A donor in an oblate valley

The masses along x, y and z are 1, 1 and 0.2. In effective atomic units H = ½p_x² + ½p_y² + 2.5p_z² − 1/r. Enclose E, the lowest level with L_z = m = 1 and odd parity under z → −z, in the 3D continuum.

Bounds are rounded outwards (lower ones down, upper ones up), and each ε up to which W ≥ 0 is proved is rounded down. Gaps and percentages come from the printed numbers.

Lowering every inverse mass to 1 leaves a Coulomb level with n = 3, so E ≥ −1/(2·1·3²) ≥ −0.05556. The kinetic energy contains ½(p_x² + p_y² + p_z²) and 2p_z². Each can take part of the charge, as a Coulomb problem in 3 and 1 dimensions with n ≥ 3 and 1. Shares in the ratio 9 : 4 give E ≥ −1/26 ≥ −0.03847. From above, the trial function r² e^(−λr) with nℓ = 3d has ⟨H⟩ = (19/14)λ² − (1/3)λ, and λ = 0.12 gives E ≤ −0.02045.

To prove E ≥ ε, show that H − ε has no negative eigenvalue. For a share t of the kinetic energy, write H − ε = [t(p² + λ²)/2 − 1/r] + W. The bracket is diagonal in the Sturmians, which are Coulomb functions with the common exponent λ and ⟨1/r⟩ = 1. Its entries are tλn − 1, with n = radial nodes + ℓ + 1, so only the first few are negative. W is a sum of squares ‖Xψ‖². Projecting each Xψ on a few Sturmians can only lower it, and leaves a finite matrix (Bazley–Fox).

Take t = 1, λ = 0.23 and ε = −0.02646, so that W = 2p_z² + 0.00001. Drop the last term, which is positive. Let c₁ to c₉ be ψ's coefficients on (nℓ) = 3d, 4d, 5d, 5g, 6d, 6g, 7d, 7g, 7i. The bracket is nonnegative on all others, and on these it gives
  −0.31c₁² − 0.08c₂² + 0.15c₃² + 0.15c₄² + 0.38c₅² + 0.38c₆² + 0.61c₇² + 0.61c₈² + 0.61c₉².
Projected on n ≤ 6, the term in p_z² adds
  0.5888(c₁ + (31√6/192)c₂ − 0.03410c₃ − 0.6960c₄ − (√14/56)c₅ − (5√35/112)c₆ − (√14/112)c₇ − 0.1032c₈)²
  + 0.6684(c₂ + 0.4656c₃ + (2√21/217)c₄ − (8√21/217)c₅ − 0.6678c₆ − (4√21/217)c₇ − 0.2610c₈)²
  + 0.6868(c₃ + (√6/27)c₄ + (5√6/36)c₅ + (√15/81)c₆ − (2√6/27)c₇ − 0.5607c₈)²
  + 0.7667(c₄ + (√10/30)c₆ − (2√55/165)c₈ − (√77/11)c₉)²
  + 0.4929(c₅ + (2√10/45)c₆ + (2/3)c₇ + (2√55/45)c₈)²
  + 0.2981(c₆ + (√22/11)c₈ + 0.2162c₉)²
  + 0.2300(c₇)²
  + 0.2300(c₈)²
  + 0.2300(c₉)².
The sum has the diagonal 0.279, 0.680, 0.982, 1.21, 0.974, 1.04, 1.09, 1.22, 1.34. Eliminating c₉ down to c₁ gives the pivots 1.34, 1.22, 1.06, 0.981, 0.873, 0.896, 0.722, 0.361, 0.038. With no negative pivots, E ≥ −0.02646.

Now every square is projected on n ≤ N + 1 and ℓ ≤ max ℓ + 1. The upper bound is Rayleigh–Ritz's on n ≤ N, with its own λ, and both are checked in interval arithmetic.
N | max ℓ | functions | λ | t | lower | upper | gap/binding | seconds, given λ
3 | 2 | 1 | 0.25 | 0.9 | −0.0282 | −0.0204 | 0.32 | 0.05
4 | 3 | 2 | 0.2 | 0.99997 | −0.0269 | −0.0204 | 0.26 | 0.05
5 | 4 | 4 | 0.2 | 0.99997 | −0.02529 | −0.02362 | 0.068 | 0.05
7 | 6 | 9 | 0.25 | 0.78 | −0.02469 | −0.02442 | 0.011 | 0.06
9 | 8 | 16 | 0.25 | 0.78 | −0.024586 | −0.024543 | 0.0018 | 0.06
12 | 11 | 30 | 0.25 | 0.78 | −0.0245732 | −0.0245672 | 2.4e-4 | 0.06
16 | 12 | 54 | 0.25 | 0.78 | −0.02457119 | −0.02457062 | 2.3e-5 | 0.06
22 | 14 | 98 | 0.3 | 0.54 | −0.024570987 | −0.024570928 | 2.4e-6 | 0.08
30 | 17 | 168 | 0.3 | 0.54 | −0.0245709672 | −0.0245709603 | 2.8e-7 | 0.1
The binding energy obeys 0.0245709603 ≤ −E ≤ 0.0245709672, and relative gaps use its lower end. The earlier lower bounds fall short of the best upper one by 126% (heaviest mass), 57% (split charge) and 7.7% (the worked projection).

At N = 16 and ε = −0.02457119, W = 0.11(p_x² + p_y²) + 2.11p_z² + 0.00019619. Without the term in p_x² + p_y², the bound is −0.0272; without p_z², the bound is −0.062.

Keeping only the lowest angular momenta, at N = 16 and the same λ, with t searched afresh:
max ℓ | its weight in ψ at N = 30 (uncertified) | lower | upper
2 | 0.8263 | −0.0273 | −0.0204
4 | 0.1513 | −0.02507 | −0.02377
6 | 0.0198 | −0.024640 | −0.02444
8 | 0.0023 | −0.0245797 | −0.024553
10 | 2.6e-4 | −0.0245722 | −0.0245686

At N = 16 and λ = 0.25, a small t leaves more Sturmians with tλn < 1, and a large t makes W ≥ 0 fail sooner:
t | 1/(tλ) | W ≥ 0 is proved up to ε = | lower
0.08 | 50.0 | −0.00250 | none found
0.2 | 20.0 | −0.00625 | none found
0.4 | 10.0 | −0.01250 | −0.02457143
0.78 | 5.13 | −0.02438 | −0.02457119
0.89 | 4.49 | −0.02782 | −0.02782

The best Ritz function's moments (uncertified), with the first trial's in brackets, are ⟨1/r⟩ ≈ 0.0491 (0.0400), ⟨x² + y²⟩ ≈ 218 (556), ⟨z²⟩ ≈ 459 (417), ⟨p_x² + p_y²⟩ ≈ 0.0204 (0.00823) and ⟨p_z²⟩ ≈ 0.00574 (0.00617).

Other levels, bounded the same way:
sector | level | lower | upper | level − E ≥ | ≤
m = 0, even in z | 1 | −0.269355 | −0.269334 | −0.244785 | −0.244763
m = 0, odd in z | 1 | −0.042784 | −0.042782 | −0.018214 | −0.018211
m = 1, even in z | 1 | −0.083655 | −0.083650 | −0.059085 | −0.059079

The sector's lowest level of H + gp_z² is concave in g, and its slope is the mean ⟨p_z²⟩. So the chords between lower bounds at ±g and E ≤ −0.0245709603 enclose that mean.
g | lower at g | lower at −g | mean ≥ | ≤
0.8 | −0.0208159013 | −0.0305670708 | 0.0046 | 0.0075
0.07 | −0.0241767184 | −0.0249812557 | 0.00563 | 0.00587
0.007 | −0.0245308378 | −0.0246112570 | 0.005731 | 0.005757